Is there a bond in the 6hγ state of an electron and the charges 1 and 0.8?

An electron in ℝ³ has H = −½Δ − 1/r_A − 0.8/r_B in atomic units, with A and B fixed R apart. In ξ = (r_A+r_B)/R and η = (r_B−r_A)/R, the level that becomes 6h in the united atom, 6hγ, has axial angular momentum m = 4, no node in ξ and one node in η. With its energy E(R), does W = E + 0.8/R have a well, or dip under its limit at infinite R?

Bounds are rounded outwards (lower ones down, upper ones up), with the well's depth rounded down and distances after "good to" up. The percentage comes from the printed numbers.

5gγ and 6hγ never cross, so at large R they end at −1/50 (n = 5 on A) and −1/72 (n = 6 on A), 6hγ with parabolic numbers n₁ = 0, n₂ = 1. There W ≈ −1/72 − 36/(5R²) + 2088/(5R³) (uncertified), which attracts at long range through the n = 6 state's dipole in the field of charge 0.8.

With E = −2p²/R², 2r_Ar_B(H−E) is the sum of X = −∂(ξ²−1)∂ + 16/(ξ²−1) + p²(ξ²−1) − 1.8Rξ on ξ > 1 and Y = −∂(1−η²)∂ + 16/(1−η²) + p²(1−η²) − 0.2Rη on |η| < 1. X's lowest eigenvalue α and Y's second β grow with p and cancel at the level, so 6hγ lies above a trial energy exactly when α + β > 0 there. On Laguerre and Legendre series, X and Y are diagonal plus a sum of squares. Dropping the squares beyond a cut gives exact floors under α and β, and zeroing the coefficients beyond it gives ceilings.
An uncertified scan of the curve suggests three distances, and their energies the trial value W = −0.01582, where p² = 0.4R + 0.00791R²:
R = 50, p² ≈ 39.775: α ≥ −60.31 and β ≥ 60.37, so α + β ≥ 0.06.
R = 60, p² ≈ 52.476: α ≤ −70.72 and β ≤ 70.63, so α + β ≤ −0.09.
R = 70, p² ≈ 66.759: α ≥ −81 and β ≥ 82, so α + β ≥ 1.
So W is under −0.01582 at 60 but above it at 50 and 70, and has a minimum between. Shorter cuts at N Laguerre and L Legendre terms show how many that takes:
N | L | W(50) ≥ | W(60) ≤ | W(70) ≥ | well? | time
2 | 3 | −0.033051 | −0.015156 | −0.041055 | undecided | 9 ms
2 | 5 | −0.017850 | −0.015710 | −0.023157 | undecided | 9 ms
2 | 7 | −0.016265 | −0.015776 | −0.016635 | undecided | 10 ms
3 | 9 | −0.015800 | −0.015848 | −0.015555 | yes | 10 ms
4 | 11 | −0.015793 | −0.015850 | −0.015544 | yes | 10 ms

Closer triples narrow it. W(56) is at least 6.6×10⁻⁶ under W(54) and 1.4×10⁻⁵ under W(58). W(55.6) is at least 7.2×10⁻⁸ under W(55.4) and 1.4×10⁻⁷ under W(55.8). So a minimum lies within 0.2 of 55.6, where W ≤ −0.015896.

Here are more enclosures along 6hγ. The kinetic energy T, and W's slope, which the virial theorem gives as −(W+T)/R from unrounded values, are uncertified.
R | E | W + 1/72 | T | slope
33 | [−0.03693, −0.03692] | [0.00120, 0.00122] | 0.0263 | −0.00041
44 | [−0.03352, −0.03351] | [−0.00145, −0.00143] | 0.0205 | −0.00012
56 | [−0.03019, −0.03018] | [−0.00202, −0.00200] | 0.0158 | 2×10⁻⁶
69 | [−0.02718, −0.02717] | [−0.00170, −0.00168] | 0.0130 | 3.7×10⁻⁵
89 | [−0.02387, −0.02386] | [−0.00100, −0.00098] | 0.0124 | 2.8×10⁻⁵
140 | [−0.01987, −0.01986] | [−0.00027, −0.00025] | 0.0137 | 3.3×10⁻⁶
200 | [−0.01803, −0.01802] | [−0.00015, −0.00013] | 0.0138 | 1.2×10⁻⁶

To cover the gaps between these points, note that the product RE falls as R grows, with slope −T. So a floor under E at R keeps W ≥ −0.0175 inwards as far as (RE + 0.8)/(−0.0175):
E(200) ≥ −0.0181 gives RW ≥ −2.82, good to 162.
E(162) ≥ −0.0191 gives RW ≥ −2.2942, good to 132.
E(132) ≥ −0.0203 gives RW ≥ −1.8796, good to 108.
E(108) ≥ −0.0219 gives RW ≥ −1.5652, good to 90.
E(90) ≥ −0.0238 gives RW ≥ −1.342, good to 77.
E(77) ≥ −0.0257 gives RW ≥ −1.1789, good to 67.4.
E(67.4) ≥ −0.0276 gives RW ≥ −1.06024, good to 60.6.
E(60.6) ≥ −0.0291 gives RW ≥ −0.96346, good to 55.1.
E(55.1) ≥ −0.0305 gives RW ≥ −0.88055, good to 50.4.
E(50.4) ≥ −0.0317 gives RW ≥ −0.79768, good to 45.6.
E(45.6) ≥ −0.0331 gives RW ≥ −0.70936, good to 40.6.
E(40.6) ≥ −0.0346 gives RW ≥ −0.60476, good to 34.6.
E(34.6) ≥ −0.0365 gives RW ≥ −0.4629, good to 26.5.
E(26.5) ≥ −0.0391 gives RW ≥ −0.23615, good to 14.
E(14) ≥ −0.043 gives RW ≥ 0.198, good to 0.
That is 15 steps. W ≥ −0.0162 takes 36 steps (0.3 s). W ≥ −0.01595 takes 82 steps (0.9 s).

So the least W for R ≤ 200 is in [−0.01595, −0.015896], a gap of 2.7% of the depth 0.00200 that comes next. 6hγ is bound by at least 0.00200 hartree (0.054 eV) against −1/72. Multiplying both charges by t, at R/t, multiplies E by t² and the repulsion by t³, so it stays bound for t < 1 + 0.00200×55.6/0.8, which is at least 1.13.